Bounds on ground-state correlations in the Hubbard model on the tetragonal lattice at n = 1/2

Spin-½ electrons move on an infinite three-dimensional lattice. The bond vectors, in the lattice basis, are of two types:
  α (in the layers): (1,0,0), (0,1,0), with t = 1
  β (between layers): (0,0,1), with t = 0.8
Each site has six bonds.

  H = −Σ_bonds t T_ij + Σ_sites U d_i,

with T_ij = Σ_σ (c†_iσ c_jσ + h.c.), n_i = n_i↑ + n_i↓ and d_i = n_i↑ n_i↓. Here U = 8. There are n = 1/2 electrons per site, and e is the ground-state energy per site. What can be proved about ⟨d(000)⟩ and ⟨T(000,001)⟩ and about other local means, in any ground state averaged over the translations and point symmetries of H? Sites are named by position, so 100 is the site at (1,0,0).

Bounds and proved ranges are rounded outwards (lower ends down, upper ends up), and a tiny safety margin can shift even round values. Percentages and ratios come from the printed numbers.

Averaging also over spin rotations changes none of the means bounded here. The state's expectation values (moments) have the given density, and obey four more kinds of constraint. Minimizing and maximizing a mean over all symmetric moments that do so is a semidefinite program, whose dual certifies the range.

Positivity: ⟨O†O⟩ ≥ 0 for every O on one bond, and for all linear combinations of the following. Operators are taken from windows: those of radius 0 to 2, counted in bonds, around the site 000 hold 1, 7 and 25 sites. The largest supplies c_i; b_i. That of radius 1 supplies S_i; {n_i, n_i²}; c_i c_i; c†_i c_j; c_i c_j; ñ_i c_j; S_i c_j; c†_i c_j c_j; S_i S_j; S_i c_l; S_i b_j. Here a pair i, j is a bond; l is two bonds from i; ñ_i = n_i − 1; b_iσ = (2n_i,−σ − 1)c_iσ; S is the spin. Adjoints and all spin components are included. Positivity is also imposed for all O on the sites 000 001 010 011. These involve 833 moments and give e ≥ −1.421.

Energy: a ground state lies below every trial state. Uncorrelated sites, filled at random so as to minimize just the on-site terms, have energy 0. A Hartree–Fock state in a doubled cell (local spins up to 0.16, hardly any net spin) gives e ≤ −1.019. Separate rods holding 2/3 of the bonds, in matrix-product states of bond dimension 50, give e ≤ −0.939. So the moments' energy is held below −1.019.

Stationarity: ⟨[H, O]⟩ = 0 for every number-conserving O. A search among O of low degree gave six independent equations with no new moments, raising the bound to −1.420. Examples follow. We write P_ij = c†_i↑ c†_i↓ c_j↓ c_j↑ + h.c., X_ij = Σ_σ (c†_iσ c_jσ + h.c.) n_i,−σ, Y_ij = Σ_σ (c†_iσ c_jσ + h.c.)(n_i,−σ − n_j,−σ)², S_ij = ½ c†_i σ c_j + h.c. (σ being the Pauli matrices) and R_kij = c†_k↑ c†_k↓ (c_i↓ c_j↑ + c_j↓ c_i↑) + h.c.
O = Σ_σ n_i,−σ c†_iσ c_jσ − h.c., with i = 200, j = 100, gives after merging equivalent terms
  4⟨d(100)⟩ − ⟨n(100) n(200)⟩ + 4⟨S(100)·S(200)⟩ + 2⟨P(100,200)⟩ + 4⟨Y(100,200)⟩ + 1.6⟨X(100,201)⟩ + 2⟨X(100,210)⟩ + ⟨X(000,200)⟩ − 0.8⟨n(200) T(100,201)⟩ + 3.2⟨S(200)·S(100,201)⟩ + 1.6⟨R(200,100,201)⟩ − ⟨n(200) T(100,210)⟩ + 4⟨S(200)·S(100,210)⟩ + 2⟨R(200,100,210)⟩ − 0.5⟨n(200) T(100,300)⟩ + 2⟨S(200)·S(100,300)⟩ + ⟨R(200,100,300)⟩ = 0.
Without stationarity, the moments found at the lowest and highest ⟨d(000)⟩ make it −0.54 and 1.39.
O = Σ_σ n_i,−σ c†_iσ c_jσ − h.c., with i = 002, j = 001, gives after merging equivalent terms
  3.2⟨d(001)⟩ − 0.8⟨n(001) n(002)⟩ + 3.2⟨S(001)·S(002)⟩ + 1.6⟨P(001,002)⟩ + 4⟨Y(001,002)⟩ + 4⟨X(001,012)⟩ + 0.8⟨X(000,002)⟩ − 2⟨n(002) T(001,012)⟩ + 8⟨S(002)·S(001,012)⟩ + 4⟨R(002,001,012)⟩ − 0.4⟨n(002) T(001,003)⟩ + 1.6⟨S(002)·S(001,003)⟩ + 0.8⟨R(002,001,003)⟩ = 0.
Without stationarity, the moments found at the lowest and highest ⟨d(000)⟩ make it −0.48 and 1.12.

Stability: the state is a ground state of H − μN for some chemical potential μ, so ⟨O†[H − μN, O]⟩ ≥ 0. This is imposed for linear combinations of one-site operators from the window of radius 1. Since μ is unknown, they have to conserve N. For Hermitian O it is the sum rule ⟨[O, [H, O]]⟩ ≥ 0:
  O = d(000) gives 1.6⟨X(000,001)⟩ + 4⟨X(000,010)⟩ ≥ 0;
  O = n(000) gives 1.6⟨T(000,001)⟩ + 4⟨T(000,010)⟩ ≥ 0.

The table has the proved ranges as constraints are added, and then as some are weakened again.
constraints | ⟨d(000)⟩ | ⟨T(000,001)⟩ | seconds
single bonds and energy | 0.000 to 0.183 | −1.001 to 1.001 | 0.1
positivity and energy | 0.000 to 0.081 | −0.199 to 0.861 | 17
+ stationarity | 0.000 to 0.063 | −0.199 to 0.825 | 17
+ stability | 0.000 to 0.063 | −0.199 to 0.825 | 17
no energy ceiling | 0.000 to 0.251 | −0.564 to 0.859 | 15
no energy ceiling and no stability | 0.000 to 0.251 | −0.845 to 0.859 | 15
For ⟨d(000)⟩, stationarity narrows the range by 22%. With no ceiling it is 4.0 times as wide. For ⟨T(000,001)⟩, stationarity narrows the range by 3.4%. With no ceiling it is 1.4 times as wide, and there stability cuts 16% of the range.

With all constraints, the proved ranges are these, beside uncertified values.
mean | bonds apart | proved range | best trial state
⟨d(000)⟩ | 0 | 0.000 to 0.063 | 0.038
⟨T(000,001)⟩ | 1 | −0.199 to 0.825 | 0.353
⟨T(000,010)⟩ | 1 | 0.224 to 0.676 | 0.519
⟨T(000,200)⟩ | 2 | −0.551 to 0.638 | 0.045
⟨T(001,010)⟩ | 2 | −0.157 to 0.414 | 0.133
⟨T(010,100)⟩ | 2 | −0.335 to 0.588 | 0.214
⟨S(000)·S(010)⟩ | 1 | −0.137 to 0.080 | −0.023
⟨S(000)·S(001)⟩ | 1 | −0.196 to 0.093 | −0.036
⟨S(000)·S(002)⟩ | 2 | −0.320 to 0.118 | 0.025
⟨S(010)·S(100)⟩ | 2 | −0.210 to 0.109 | −0.029
⟨n(000) n(001)⟩ | 1 | 0.039 to 0.443 | 0.234
⟨n(000) n(010)⟩ | 1 | 0.054 to 0.405 | 0.206
⟨n(001) n(010)⟩ | 2 | 0.020 to 0.510 | 0.248
⟨n(000) n(200)⟩ | 2 | 0.000 to 0.557 | 0.249
⟨n(000) n(002)⟩ | 2 | 0.000 to 0.599 | 0.250
⟨P(000,001)⟩ | 1 | −0.097 to 0.111 | 0.016

The sign of the spin correlation is left open for ⟨S(000)·S(010)⟩, ⟨S(000)·S(001)⟩, ⟨S(000)·S(002)⟩ and ⟨S(010)·S(100)⟩. The energy itself is known to 39% of the 1.019 gained over the uncorrelated sites: −1.420 ≤ e ≤ −1.019.